Ground state of a quantum tree with seven Dirichlet ends

The wires are AB, AC, AD, FG, HJ, IK, EO, GO, GO of length 1; DE, DF, FH, HI, EO, IO, KO, KO of length 2. On each, the Hamiltonian is −d²/dx². At an end marked O, ψ = 0. At the vertices A to K, ψ is continuous and its outgoing slopes add up to zero. Bound the lowest level λ₁.

Bounds are rounded outwards (lower ones down, upper ones up), and the tabulated energies are rounded up. Gaps come from the printed bounds.

The total length is 25, and cutting AB, AC, AD or HJ would isolate a part from O, so rearrangement onto an interval with one free end gives λ₁ ≥ π²/2500 ≥ 0.00394.

The torsion function w solves −w″ = 1. Its vertex values, named after the vertices, obey Σ(own − neighbour's)/ℓ = Σℓ/2, summed over a vertex's wires, of lengths ℓ:

6A − 2B − 2C − 2D = 3
−2A + 2B = 1
−2A + 2C = 1
−2A + 4D − E − F = 5
−D + 4E = 5
−D + 4F − 2G − H = 5
−2F + 6G = 3
−F + 4H − I − 2J = 5
−H + 4I − 2K = 5
−2H + 2J = 1
−2I + 4K = 5

So (A, B, C, D, E, F, G, H, I, J, K) = (6157, 6384, 6384, 5022, 1823, 3681, 1454, 4524, 2643, 4751, 1889)/454.

wire | ℓ | w, with x from the first end | maximum | ∫w | ∫w²
AB | 1 | 6157/454 + x − x²/2 | 14.062 at B | 13.90 | 193.1
AC | 1 | 6157/454 + x − x²/2 | 14.062 at C | 13.90 | 193.1
AD | 1 | 6157/454 − 2x − x²/2 | 13.56 at A | 12.40 | 154.2
DE | 2 | 2511/227 − 2291x/908 − x²/2 | 11.06 at D | 15.74 | 132.3
DF | 2 | 2511/227 − 433x/908 − x²/2 | 11.06 at D | 19.84 | 198.2
FG | 1 | 3681/454 − 1000x/227 − x²/2 | 8.108 at F | 5.74 | 34.9
FH | 2 | 3681/454 + 1751x/908 − x²/2 | 9.967 at x = 1751/908 | 18.74 | 176.2
HI | 2 | 2262/227 − 973x/908 − x²/2 | 9.965 at H | 16.45 | 138.3
HJ | 1 | 2262/227 + x − x²/2 | 10.46 at J | 10.30 | 106.1
IK | 1 | 2643/454 − 527x/454 − x²/2 | 5.822 at I | 5.07 | 26.0
EO | 1 | 1823/454 − 798x/227 − x²/2 | 4.015 at E | 2.09 | 5.7
EO | 2 | 1823/454 − 915x/908 − x²/2 | 4.015 at E | 4.68 | 13.7
GO | 1 | 727/227 − 1227x/454 − x²/2 | 3.203 at G | 1.68 | 3.7
GO | 1 | 727/227 − 1227x/454 − x²/2 | 3.203 at G | 1.68 | 3.7
IO | 2 | 2643/454 − 1735x/908 − x²/2 | 5.822 at I | 6.49 | 26.7
KO | 2 | 1889/454 − 981x/908 − x²/2 | 4.161 at K | 4.83 | 14.6
KO | 2 | 1889/454 − 981x/908 − x²/2 | 4.161 at K | 4.83 | 14.6

For a positive function, the least value of −w″/w is a lower bound (Barta), so λ₁ ≥ 1/max w ≥ 0.07111. As a trial state, w gives λ₁ ≤ ∫w/∫w² ≈ 158.4/1435, at most 0.1104.

Grounding one more vertex (ψ = 0 there) gives a lowest level of at most λ₂. The new torsion function peaks at 8.705 for A, 9.170 for B, 9.170 for C, 8.037 for D, 11.60 for E, 66/7 for F, 12.77 for G, 12 for H, 13.33 for I, 12.75 for J and 13.75 for K. With D grounded it has A = 5/2, B = 3, C = 3, E = 5/4, F = 333/82, G = 76/41, H = 309/41, I = 411/82, J = 659/82, K = 154/41 and peaks at J, so Barta gives λ₂ ≥ 0.124.

With more digits, the energy of w is 158.35/1435.0 ≈ 0.11035, and its variance is 25/1435.0 − 0.11035² ≈ 0.00524. Temple's bound is 0.11035 − 0.00524/(0.124 − 0.11035), which leaves nothing. Each further step solves −v″ = w and replaces w by v. The table gives its energy and variance, and Temple's bound both with λ₂ ≥ 0.124 and with λ₂ ≥ 0.197, which an exact count of levels proves.

step | upper | variance | lower, with 0.124 | with 0.197 | smaller gap/upper | time so far
1 | 0.1104 | 0.00524 | no bound | 0.0498 | 55% | <1 ms
2 | 0.1022 | 0.000192 | 0.0933 | 0.1001 | 2.1% | 2 ms
3 | 0.10100 | 3.8×10⁻⁵ | 0.09934 | 0.10060 | 0.40% | 4 ms
4 | 0.1007132 | 9.59×10⁻⁶ | 0.100301 | 0.100613 | 0.099% | 6 ms